Ising model on the honeycomb lattice, with J₁, J₂, J₃, J₄, J₆ and J₇

The infinite honeycomb lattice consists of the integer points (x, y) with x − y not divisible by 3, with metric R² = x² + xy + y². Each site has a spin σ = ±1, and H = Σ J σᵢσⱼ, counting each pair once, with couplings labelled by symmetry class.

class | R² | example | pairs per site
1 | 1 | (1,0) to (0,1) | 3/2
2 | 3 | (2,0) to (0,1) | 3
3 | 4 | (−1,0) to (1,0) | 3/2
4 | 7 | (−2,0) to (0,1) | 3
6 | 12 | (−2,0) to (0,2) | 3
7 | 13 | (4,0) to (0,1) | 3

Bound the ground-state energy per site, E₀, for (J₁, J₂, J₃, J₄, J₆, J₇) = (4, 1, 1, −1, 1, −1), (4, 2, 2, 1, 2, 1), (−10, 1, −1, 4, 3, −1) and (−12, 2, −12, 3, 7, 6).

With spatial averages C = ⟨σᵢσⱼ⟩, the energy per site is E = (3/2)J₁C₁ + 3J₂C₂ + (3/2)J₃C₃ + 3J₄C₄ + 3J₆C₆ + 3J₇C₇. An inequality that holds in every state of a small cluster can be averaged over all the cluster's symmetry images. That makes it a linear constraint on these moments in any configuration, periodic or not. Below, a, b, c, … are the values on a cluster's sites, in order, and brackets give the classes of their pairs. Each step adds a constraint that the last optimum violates, and minimizes E again. The steps were picked from a wider search, with the final certificate known.

For (4, 1, 1, −1, 1, −1), E = 6C₁ + 3C₂ + (3/2)C₃ − 3C₄ + 3C₆ − 3C₇. Term by term, E ≥ −39/2 at the moments (C₁, C₂, C₃, C₄, C₆, C₇) = (−1, −1, −1, 1, −1, 1).
On the triangle a (1,0), b (2,0), c (0,1) [ab, ac in class 1; bc in 2], ⟨(a+b+c)²⟩ = 3 + 4C₁ + 2C₂ ≥ 1, as the sum is odd, so L₁ = 1 + 2C₁ + C₂ ≥ 0. It was −2 at the last optimum; now linear programming gives E ≥ −27/2 at (−1, 1, −1, 1, −1, 1).
On the triangle a (1,−1), b (4,0), c (0,2) [ac in 4; bc in 6; ab in 7], (b+c−a)² ≥ 1 gives L₂ = 1 − C₄ + C₆ − C₇ ≥ 0. It was −2; now E ≥ −15/2 at (−1, 1, −1, 1, −1, −1).
On (1,−1), (−2,0), (0,2) [ab, ac in 4; bc in 6], (b+c−a)² ≥ 1 gives L₃ = 1 − 2C₄ + C₆ ≥ 0. It was −2, but (−1, 1, −1, 1, 1, 1) still reaches −15/2.
On (0,−1), (1,0), (2,0) [bc in 1; ab in 2; ac in 4], (b+c−a)² ≥ 1 gives L₄ = 1 + C₁ − C₂ − C₄ ≥ 0. It was −2, but (−1, 1, −1, −1, −1, 1) still reaches −15/2.
On (2,−2), (−2,0), (0,2) [all pairs in class 6], (a+b+c)² ≥ 1 gives L₅ = 1 + 3C₆ ≥ 0. It was −2, but (−7/9, 5/9, −1, −1/3, −1/3, 1) still reaches −15/2.
On (−1,0), (1,0), (1,2) [ab, bc in 3; ac in 6], (a+b+c)² ≥ 1 gives L₆ = 1 + 2C₃ + C₆ ≥ 0. It was −4/3, but (−1/3, −1/3, −1, 1, 1, 1) still reaches −15/2.
On (1,−1), (4,0), (0,1) [ac in 2; ab, bc in 7], (a−b+c)² ≥ 1 gives L₇ = 1 + C₂ − 2C₇ ≥ 0. It was −4/3; now E ≥ −27/4 at (−1/2, 0, −1/2, 1/2, 0, 1/2).
On a (1,−3), b (−1,0), c (1,0), d (2,0), e (0,1) [cd, ce in 1; be, de in 2; bc in 3; ab in 4; ac, bd in a further class 5, with R² = 9; ad, ae in 7], ⟨(b+c+d+e−a)²⟩ = 5 + 4C₁ + 4C₂ + 2C₃ − 2C₄ − 4C₇ ≥ 1, so L₈ = 2 + 2C₁ + 2C₂ + C₃ − C₄ − 2C₇ ≥ 0. It was −1; now E ≥ −37/6 at (−5/9, 1/9, −1/3, 1/3, −1/3, 2/9).
The certificate is E + 37/6 = L₁ + (1/4)L₃ + L₄ + (11/12)L₅ + (3/2)L₈, in which no term is negative. From above, a search of periodic cells suggests σ = −1 only at (0,−1), (2,0), (−1,1), (0,1), (1,2), (1,3), with periods (3,−3), (3,3) (12-site cell). Per cell 14 of 18, 16 of 36, 10 of 18, 12 of 36, 24 of 36 and 12 of 36 pairs are antiparallel, and the moments are (−5/9, 1/9, −1/9, 1/3, −1/3, 1/3), so E₀ = −37/6.
Relative to the ordering energy (a uniformly random configuration’s energy minus this one’s), 37/6, the gap went 216%, 119%, 22%, 22%, 22%, 22%, 22%, 9.5%, 0, and dropping one constraint reopens it to 22% (L₁), 5.4% (L₃), 9.5% (L₄), 4.2% (L₅) or 9.5% (L₈). The simpler choice of σ = −1 only where x − y ≡ 1, 4, 8, 11 mod 12 (8-site cell) has moments (−2/3, 1/3, 0, 0, −1/3, 2/3), so the certificate's nonzero term is L₃ = 2/3, and it lies (1/4)·(2/3) = 1/6 above the lower bound.

For (4, 2, 2, 1, 2, 1), E = 6C₁ + 6C₂ + 3C₃ + 3C₄ + 6C₆ + 3C₇. With L₁ to L₈, E ≥ −15 at (0, −1, −1/3, −1, −1/3, −1).
On the sites of L₇, (a+b+c)² ≥ 1 gives L₉ = 1 + C₂ + 2C₇ ≥ 0. It was −2; now E ≥ −12 at (0, −1, −1/3, −1, −1/3, 0).
On the sites of L₃, (a+b+c)² ≥ 1 gives L₁₀ = 1 + 2C₄ + C₆ ≥ 0. It was −4/3; now E ≥ −10 at (0, −1, −1/3, −1/3, −1/3, 0).
On (2,0), (0,1), (1,2) [all pairs in class 2], (a+b+c)² ≥ 1 gives L₁₁ = 1 + 3C₂ ≥ 0. It was −2; now E ≥ −9 at (−1/3, −1/3, −1/3, −1/3, −1/3, −1/3).
On a (3,−2), b (0,−1), c (−1,0), d (2,1), e (1,2) [bc, de in 1; ab, ad in 4; ac, ae, bd, ce in 6; be, cd in 7], ⟨(a+b+c+d+e)²⟩ = 5 + 4C₁ + 4C₄ + 8C₆ + 4C₇ ≥ 1, so L₁₂ = 1 + C₁ + C₄ + 2C₆ + C₇ ≥ 0. It was −2/3; now E ≥ −23/3 at (−1/3, −1/3, −5/9, −5/9, 1/9, −1/3).
On a (1,0), b (2,0), c (0,1), d (2,1), e (0,2) [ab, ac, bd, ce in 1; ad, ae, bc, de in 2; be, cd in 3], ⟨(a+b+c+d+e)²⟩ = 5 + 8C₁ + 8C₂ + 4C₃ ≥ 1, so L₁₃ = 1 + 2C₁ + 2C₂ + C₃ ≥ 0. It was −8/9; now E ≥ −43/7 at (1/21, −1/3, −3/7, −3/7, −1/7, −1/3).
On a (−1,0), b (1,0), c (2,1), d (−2,2), e (0,2) [ad, bc, be, ce in 2; ab, de in 3; ae, bd in 4; ac, cd in 7], ⟨(a+b+c+d+e)²⟩ = 5 + 8C₂ + 4C₃ + 4C₄ + 4C₇ ≥ 1, so L₁₄ = 1 + 2C₂ + C₃ + C₄ + C₇ ≥ 0. It was −6/7; now E ≥ −17/3 at (−1/9, −1/3, −1/9, −1/3, −1/3, 1/9).
The certificate is E + 17/3 = (2/3)L₅ + 2L₁₂ + 2L₁₃ + L₁₄. Take σ = −1 only at (1,0), (0,1), (1,2), with periods (3,0), (0,3) (6-site √3×√3 cell). Per cell 5 of 9, 12 of 18, 5 of 9, 10 of 18, 12 of 18 and 10 of 18 pairs are antiparallel, and the moments are (−1/9, −1/3, −1/9, −1/9, −1/3, −1/9), so E₀ = −17/3.
Relative to the ordering energy, 17/3, the gap went 165%, 112%, 76%, 59%, 35%, 8.4%, 0, and dropping one constraint reopens it to 4.3% (L₅), 41% (L₁₂), 24% (L₁₃) or 8.4% (L₁₄). The simpler choice of σ = −1 only where x − y ≡ 1 mod 3 (2-site cell) has moments (−1, 1, −1, −1, 1, −1), so the certificate's nonzero term is L₅ = 4, and it lies (2/3)·4 = 8/3 above the lower bound.

For (−10, 1, −1, 4, 3, −1), E = −15C₁ + 3C₂ − (3/2)C₃ + 12C₄ + 9C₆ − 3C₇. With L₁ to L₁₄, E ≥ −51/2 at (1, −1/3, 1, −1/3, −1/3, 1/3).
On the sites of L₁, (b+c−a)² ≥ 1 gives L₁₅ = 1 − 2C₁ + C₂ ≥ 0. It was −4/3; now E ≥ −47/2 at (1, 1, 1, −1/3, −1/3, 1).
On (4,0), (0,1), (0,2) [bc in 1; ac in 6; ab in 7], (a−b+c)² ≥ 1 gives L₁₆ = 1 − C₁ + C₆ − C₇ ≥ 0. It was −4/3; now E ≥ −39/2 at (1, 1, 1, −1, 1, 1).
On the sites of L₄, (a−b+c)² ≥ 1 gives L₁₇ = 1 − C₁ − C₂ + C₄ ≥ 0. It was −2; now E ≥ −101/6 at (5/9, 1/9, 1, −1/3, −1/3, 1/9).
On the sites of L₆, (a−b+c)² ≥ 1 gives L₁₈ = 1 − 2C₃ + C₆ ≥ 0. It was −4/3; now E ≥ −95/6 at (5/9, 1/9, 1/3, −1/3, −1/3, 1/9).
On a (1,0), b (2,0), c (4,0), d (0,1), e (2,1), f (0,2), g (1,3), k (2,3), add these lines, whose means follow the arrows:
  −(be + gk) − 2df − 3(ab + ad) → −10C₁
  3bd + 2af + ae − fg → 5C₂
  −(de + ek) − 2(bc + bf) → −6C₃
  bg + ck + dg + fk → 4C₄
  2cf → 2C₆
  −2cd → −2C₇
  2ac − (ag + cg) → 0, in class 5
Over 2⁸ states the least sum is −7, so L₁₉ = 7 − 10C₁ + 5C₂ − 6C₃ + 4C₄ + 2C₆ − 2C₇ ≥ 0. It was −20/9; now E ≥ −275/18 at (5/9, 1/9, −1/27, −1/3, −1/3, 1/9).
On a (0,−1), b (1,−1), c (−1,0), d (1,0), e (2,0), f (−1,1), g (0,1), k (2,1), l (0,2), m (1,2), add:
  −(bd + de + fg + gl) − 2(ab + cf + ek + lm) − 4(ac + km) → −20C₁
  2(af + bc + em + kl) − (bg + df + dl + eg) → 4C₂
  2(bl + ef) → 4C₄
  2(ak + cm) → 4C₆
  −2(am + ck) → −4C₇
Over 2¹⁰ states the least sum is −12, so L₂₀ = 3 − 5C₁ + C₂ + C₄ + C₆ − C₇ ≥ 0. It was −4/9; now E ≥ −427/30 at (7/15, 1/5, 7/45, −1/3, −1/3, 1/5).
On a (2,−2), b (1,−1), c (1,0), d (2,0), e (4,0), f (0,1), g (2,1), k (3,1), l (0,2), m (1,2), add:
  −(bc + gk) − 2(ab + cd + cf + dg + ek + fl + gm + lm) → −18C₁
  cl + df + dm + gl − 2(bf + cg + km) → −2C₂
  cm + fg − 2(ad + de + dl) → −4C₃
  2(af + bl + em + kl) + bg + ck → 10C₄
  2(ae + bk) → 4C₆
  −2(ak + be) → −4C₇
  2(ag + ce) − 2(bm + fk) → 0, in class 5
Over 2¹⁰ states the least sum is −14, so L₂₁ = 7 − 9C₁ − C₂ − 2C₃ + 5C₄ + 2C₆ − 2C₇ ≥ 0. It was −4/9; now E ≥ −85/6 at (5/9, 1/9, 1/9, −1/3, −1/3, −1/3).
The certificate is E + 85/6 = (2/3)L₅ + 4L₁₀ + (3/20)L₁₇ + (1/5)L₁₉ + (23/10)L₂₀ + (3/20)L₂₁. Take σ = −1 only where x + y ≡ 0, 1, 2 mod 6 (12-site cell). Per cell 4 of 18, 16 of 36, 8 of 18, 24 of 36, 24 of 36 and 24 of 36 pairs are antiparallel, which matches the optimum, so E₀ = −85/6.
Relative to the ordering energy, 85/6, the gap went 80%, 66%, 38%, 19%, 12%, 7.8%, 0.47%, 0, and dropping one constraint reopens it to 3.6% (L₅), 26% (L₁₀), 2.4% (L₁₉), 5.0% (L₂₀) or 0.47% (L₂₁). Dropping just L₁₇ costs nothing. As C₁ = 5/9 − (1/18)L₅ + (1/6)L₁₀ − (4/5)L₁₇ − (1/15)L₁₉ − (4/15)L₂₀ + (1/5)L₂₁, any configuration within ε of E₀ has 5/9 − (16/3)ε ≤ C₁ ≤ 5/9 + (4/3)ε.

For (−12, 2, −12, 3, 7, 6), E = −18C₁ + 6C₂ − 18C₃ + 9C₄ + 21C₆ + 18C₇. With L₁ to L₂₁, E ≥ −246/7 at (13/21, 5/21, 1/3, −1/7, −1/3, −13/21).
On the sites of L₂, (a+b+c)² ≥ 1 gives L₂₂ = 1 + C₄ + C₆ + C₇ ≥ 0. It was −2/21; now E ≥ −35 at (2/3, 1/3, 1/3, 0, −1/3, −2/3).
On (−1,0), (1,0), (2,1) [bc in 2; ab in 3; ac in 7], (a−b+c)² ≥ 1 gives L₂₃ = 1 − C₂ − C₃ + C₇ ≥ 0. It was −1/3; now E ≥ −100/3 at (5/9, 1/9, 1/3, −1/9, −1/3, −5/9).
On a (3,−2), b (−1,0), c (1,0), d (2,1), e (0,2) [cd, ce, de in 2; ac, bc in 3; ad, be in 4; ab in 6; ae, bd in 7], ⟨(a+b−c+d+e)²⟩ = 5 − 2C₂ − 4C₃ + 4C₄ + 2C₆ + 4C₇ ≥ 1, so L₂₄ = 2 − C₂ − 2C₃ + 2C₄ + C₆ + 2C₇ ≥ 0. It was −4/9; now E ≥ −94/3 at (5/9, 1/9, 1/3, 1/9, −1/3, −5/9).
On a (2,−2), b (3,−2), c (0,−1), d (1,−1), e (3,−1), f (−1,0), g (1,0), k (2,0), l (−1,1), m (0,1), o (2,1), p (0,2), r (1,2) [ab, ad, be, cd, cf, dg, ek, fl, gk, gm, ko, lm, mp, or, pr in 1; ac, ae, ag, bd, bk, cg, cl, df, dk, dm, eg, eo, fm, gl, go, gp, km, kr, lp, mr, op in 2; ak, bg, cm, de, dl, fg, gr, kp, mo in 3; af, am, bc, bo, ck, do, dp, em, er, fp, kl, lr in 4; al, ao, bm, ce, cp, dr, ep, fk, lo in 5; ap, bf, br, co, el, fr in 6; ar, bl, bp, cr, ef, fo in 7], ⟨(a+b+c−2d+e+f+2g−2k+l−2m+o+p+r)²⟩ = 25 − 36C₁ + 36C₂ − 12C₃ − 12C₄ + 12C₆ + 12C₇ ≥ 1, so L₂₅ = 2 − 3C₁ + 3C₂ − C₃ − C₄ + C₆ + C₇ ≥ 0. It was −2/3; now E ≥ −29 at (2/3, 1/3, 1/3, 0, −1/3, −1/3).
The certificate is E + 29 = (15/4)L₅ + (15/4)L₁₅ + 2L₂₃ + (25/4)L₂₄ + (7/2)L₂₅. Take σ = −1 only where x − y ≡ 1, 2, 4, 5 mod 12 (8-site cell). Per cell 2 of 12, 8 of 24, 6 of 12, 12 of 24, 16 of 24 and 20 of 24 pairs are antiparallel, and the moments are (2/3, 1/3, 0, 0, −1/3, −2/3), so E₀ = −29.
Relative to the ordering energy, 29, the gap went 21%, 21%, 15%, 8.0%, 0, and dropping one constraint reopens it to 12% (L₅), 1.9% (L₂₃), 10% (L₂₄) or 8.0% (L₂₅). Dropping just L₁₅ costs nothing. The simpler choice of σ = −1 only at (1,0), (0,1), (1,2), with periods (3,0), (0,3) (6-site √3×√3 cell) has moments (−1/9, −1/3, −1/9, −1/9, −1/3, −1/9), so the certificate's nonzero terms are L₁₅ = 8/9, L₂₃ = 4/3, L₂₄ = 16/9 and L₂₅ = 10/9, and it lies (15/4)·(8/9) + 2·(4/3) + (25/4)·(16/9) + (7/2)·(10/9) = 21 above the lower bound.

The searches whose results were kept took 0.5 s.